Building the Kantorovich potential of four electrons on 9 sites of a square lattice

A finite lattice model has four electrons, at most one per site. The sites are A (0,0), B (1,0), C (2,0), D (0,1), E (1,1), F (2,1), G (0,2), H (1,2), J (2,2):

  A B C
  D E F
  G H J

The Coulomb pair energy 120/r is rounded to w = 120, 85, 60, 54, 42 at squared distances r² = 1, 2, 4, 5, 8. The mean occupations are ρ = A 0.65, B 0.25, C 0.45, D 0.6, E 0.45, F 0.45, G 0.35, H 0.55, J 0.25. A plan is a mixture of configurations (lists of occupied sites) with these means, and V is the least mean repulsion of any plan. No quantum state with these occupations has less.

The pair energies are
    B   C   D   E   F   G   H   J
A 120  60 120  85  54  60  54  42
B     120  85 120  85  54  60  54
C          54  85 120  42  54  60
D             120  60 120  85  54
E                 120  85 120  85
F                      54  85 120
G                         120  60
H                             120

Given any potential u on the sites, call a configuration's repulsion minus its sum of u its net energy. If c is the lowest of the 126 net energies, averaging gives V ≥ c + Σ u_i ρ_i. Start from the Hartree potential Σ_{j≠i} w_ij ρ_j, rounded: u = A 253, B 341, C 253, D 307, E 367, F 296, G 287, H 290, J 279. The lowest is BEGJ, with c = 458 − 341 − 367 − 287 − 279 = −816, so V ≥ −816 + 1175.8 = 359.8.

If every lowest configuration has at most k electrons in a set S, but ρ(S) > k, raising u on S by δ gains δ(ρ(S) − k), until a fuller configuration ties. Each step scans many sets for an S with a large gain. It lists the configurations that are lowest, then one that ties with them soonest and its present net energy.
1. S = ACDEH has ρ = 2.7 but gets 1 from BEGJ. CDEJ has 3 there, at 458 − 253 − 307 − 367 − 279 = −748, so δ = 68/2 = 34. Now u = (287, 341, 287, 341, 401, 296, 287, 324, 279), c = −850, V ≥ 417.6.
2. S = ACDFGHJ has ρ = 3.3 but gets at most 3 from BEGJ, CDEJ. ACGJ has 4 there, at 324 − 287 − 287 − 287 − 279 = −816, so δ = 34. Now u = (321, 341, 321, 375, 401, 330, 321, 358, 313), c = −952, V ≥ 427.8.
3. S = ABEFH has ρ = 2.35 but gets 1 from ACGJ, CDEJ. ACDH has 2 there, at 427 − 321 − 321 − 375 − 358 = −948, so δ = 4. Now u = (325, 345, 321, 375, 405, 334, 321, 362, 313), c = −956, V ≥ 433.2.
4. S = ADEF has ρ = 2.15 but gets at most 2 from ACDH, ACGJ, BDFH, CDEJ. ADFH has 3 there, at 458 − 325 − 375 − 334 − 362 = −938, so δ = 18. Now u = (343, 345, 321, 393, 423, 352, 321, 362, 313), c = −992, V ≥ 435.9.
5. S = ABJ has ρ = 1.15 but gets 1 from ACDH, ADFH, BDFH, CDEJ. ACEJ has 2 there, at 417 − 343 − 321 − 423 − 313 = −983, so δ = 9. Now u = (352, 354, 321, 393, 423, 352, 321, 362, 322), c = −1001, V ≥ 437.25.
6. S = CFGHJ has ρ = 2.05 but gets 2 from ACDH, ACEJ, ADFH, AEGJ, BDFH, CDEJ. ACGJ has 3 there, at 324 − 352 − 321 − 321 − 322 = −992, so δ = 9. Now u = (352, 354, 330, 393, 423, 361, 330, 371, 331), c = −1019, V ≥ 437.7.
7. S = CEFGH has ρ = 2.25 but gets 2 from ACDH, ACEJ, ACGJ, ADFH, AEGJ, BDFH, CDEJ. ACEG has 3 there, at 417 − 352 − 330 − 423 − 330 = −1018, so δ = 1. Now u = (352, 354, 331, 393, 424, 362, 331, 372, 331), c = −1021, V ≥ 437.95.

The lowest configurations can now be mixed into ρ, and such a plan attains the bound:
probability | configuration | repulsion | sum of u
0.25 | BDFH | 85 + 85 + 60 + 60 + 85 + 85 = 460 | 1481
0.2 | ACEG | 60 + 85 + 60 + 85 + 42 + 85 = 417 | 1438
0.2 | ADFH | 120 + 54 + 54 + 60 + 85 + 85 = 458 | 1479
0.1 | AEGJ | 85 + 60 + 42 + 85 + 85 + 60 = 417 | 1438
0.1 | CDEJ | 54 + 85 + 60 + 120 + 54 + 85 = 458 | 1479
0.05 | ACDH | 60 + 120 + 54 + 54 + 54 + 85 = 427 | 1448
0.05 | ACEH | 60 + 85 + 54 + 85 + 54 + 120 = 458 | 1479
0.05 | ACGJ | 60 + 60 + 42 + 42 + 60 + 60 = 324 | 1345
Hence V = 0.25·460 + 0.2·417 + 0.2·458 + 0.1·417 + 0.1·458 + 0.05·427 + 0.05·458 + 0.05·324 = 437.95, which is 149.62 below the mean field, Σ_{i<j} w_ij ρ_i ρ_j ≈ 587.57. Relative to that 149.62, the gap was 52% initially, 6.8% after step 2, 1.4% after step 4 and 0.17% after step 6.

Other starting points would have given:
trial potential | u, rounded | lowest | V ≥ | gap
zero | 0, 0, 0, 0, 0, 0, 0, 0, 0 | ACGJ | 324 | 76%
the Fermi–Amaldi potential, 3/4 of Σ_{j≠i} w_ij ρ_j | 190, 255, 190, 230, 275, 222, 215, 217, 210 | BEGJ | 384.5 | 36%
the potential of ρ less the one unit of charge nearest the site (its own first) | 211, 251, 187, 259, 301, 230, 209, 236, 189 | BDFH | 412.6 | 17%